Ground state of a quantum tree with five Dirichlet ends

The wires are CF, FG, FH, HI, DO, DO of length 1; BE, CD, EO, EO, HO of length 2; AB, BC of length 4. On each, the Hamiltonian is −d²/dx². At an end marked O, ψ = 0. At the vertices A to I, ψ is continuous and its outgoing slopes add up to zero. Bound the lowest level λ₁.

Bounds are rounded outwards (lower ones down, upper ones up), and the tabulated energies are rounded up. Gaps come from the printed bounds.

The total length is 24, and cutting AB, FG or HI would isolate a part from O, so rearrangement onto an interval with one free end gives λ₁ ≥ π²/2304 ≥ 0.00428.

The torsion function w solves −w″ = 1. Its vertex values, named after the vertices, obey Σ(own − neighbour's)/ℓ = Σℓ/2, summed over a vertex's wires, of lengths ℓ:

A − B = 8
−A + 4B − C − 2E = 20
−B + 7C − 2D − 4F = 14
−C + 5D = 4
−B + 3E = 6
−2C + 6F − 2G − 2H = 3
−2F + 2G = 1
−2F + 5H − 2I = 4
−2H + 2I = 1

So (A, B, C, D, E, F, G, H, I) = (6030, 4254, 2822, 742, 1862, 2727, 2838, 2188, 2299)/222.

wire | ℓ | w, with x from the first end | maximum | ∫w | ∫w²
AB | 4 | 1005/37 − x²/2 | 1005/37 at A | 97.98 | 2422.9
BC | 4 | 709/37 + 43x/111 − x²/2 | 19.24 at x = 43/111 | 2556/37 | 1208.3
BE | 2 | 709/37 − 487x/111 − x²/2 | 709/37 at B | 1044/37 | 417.5
CD | 2 | 1411/111 − 409x/111 − x²/2 | 12.71 at C | 16.72 | 154.5
CF | 1 | 1411/111 + 8x/111 − x²/2 | 12.71 at x = 8/111 | 12.58 | 158.3
FG | 1 | 909/74 + x − x²/2 | 473/37 at G | 12.62 | 159.2
FH | 1 | 909/74 − 214x/111 − x²/2 | 12.28 at F | 11.15 | 124.9
HI | 1 | 1094/111 + x − x²/2 | 10.36 at I | 377/37 | 103.8
DO | 1 | 371/111 − 631x/222 − x²/2 | 3.342 at D | 1.75 | 4.0
DO | 1 | 371/111 − 631x/222 − x²/2 | 3.342 at D | 1.75 | 4.0
EO | 2 | 931/111 − 709x/222 − x²/2 | 8.387 at E | 335/37 | 52.8
EO | 2 | 931/111 − 709x/222 − x²/2 | 8.387 at E | 335/37 | 52.8
HO | 2 | 1094/111 − 436x/111 − x²/2 | 9.856 at H | 10.52 | 71.6

For a positive function, the least value of −w″/w is a lower bound (Barta), so λ₁ ≥ 1/max w ≥ 0.03681. As a trial state, w gives λ₁ ≤ ∫w/∫w² ≈ 290.7/4935, at most 0.05891.

Grounding one more vertex (ψ = 0 there) gives a lowest level of at most λ₂. The new torsion function peaks at 12.26 for A, 211/24 for B, 152/7 for C, 659/25 for D, 21 for E, 95/4 for F, 25.05 for G, 25.14 for H and 25.95 for I. With B grounded it has A = 8, C = 133/18, D = 41/18, E = 2, F = 199/24, G = 211/24, H = 259/36, I = 277/36 and peaks at G, so Barta gives λ₂ ≥ 0.113.

With more digits, the energy of w is 290.6802/4934.524 ≈ 0.0589074, and its variance is 24/4934.524 − 0.0589074² ≈ 0.0013936. Temple's bound is 0.0589074 − 0.0013936/(0.113 − 0.0589074), so λ₁ ≥ 0.03314, no better than Barta's 0.03681. Each further step solves −v″ = w and replaces w by v. The table gives its energy and variance, and Temple's bound both with λ₂ ≥ 0.113 and with λ₂ ≥ 0.149, which an exact count of levels proves.

step | upper | variance | lower, with 0.113 | with 0.149 | smaller gap/upper | time so far
1 | 0.058908 | 0.0013936 | 0.03314 | 0.04343 | 26% | <1 ms
2 | 0.054648 | 5.36×10⁻⁵ | 0.05372 | 0.05407 | 1.1% | 3 ms
3 | 0.0541847 | 6.61×10⁻⁶ | 0.054072 | 0.054114 | 0.13% | 5 ms
4 | 0.05412484 | 8.6×10⁻⁷ | 0.0541102 | 0.0541157 | 0.017% | 8 ms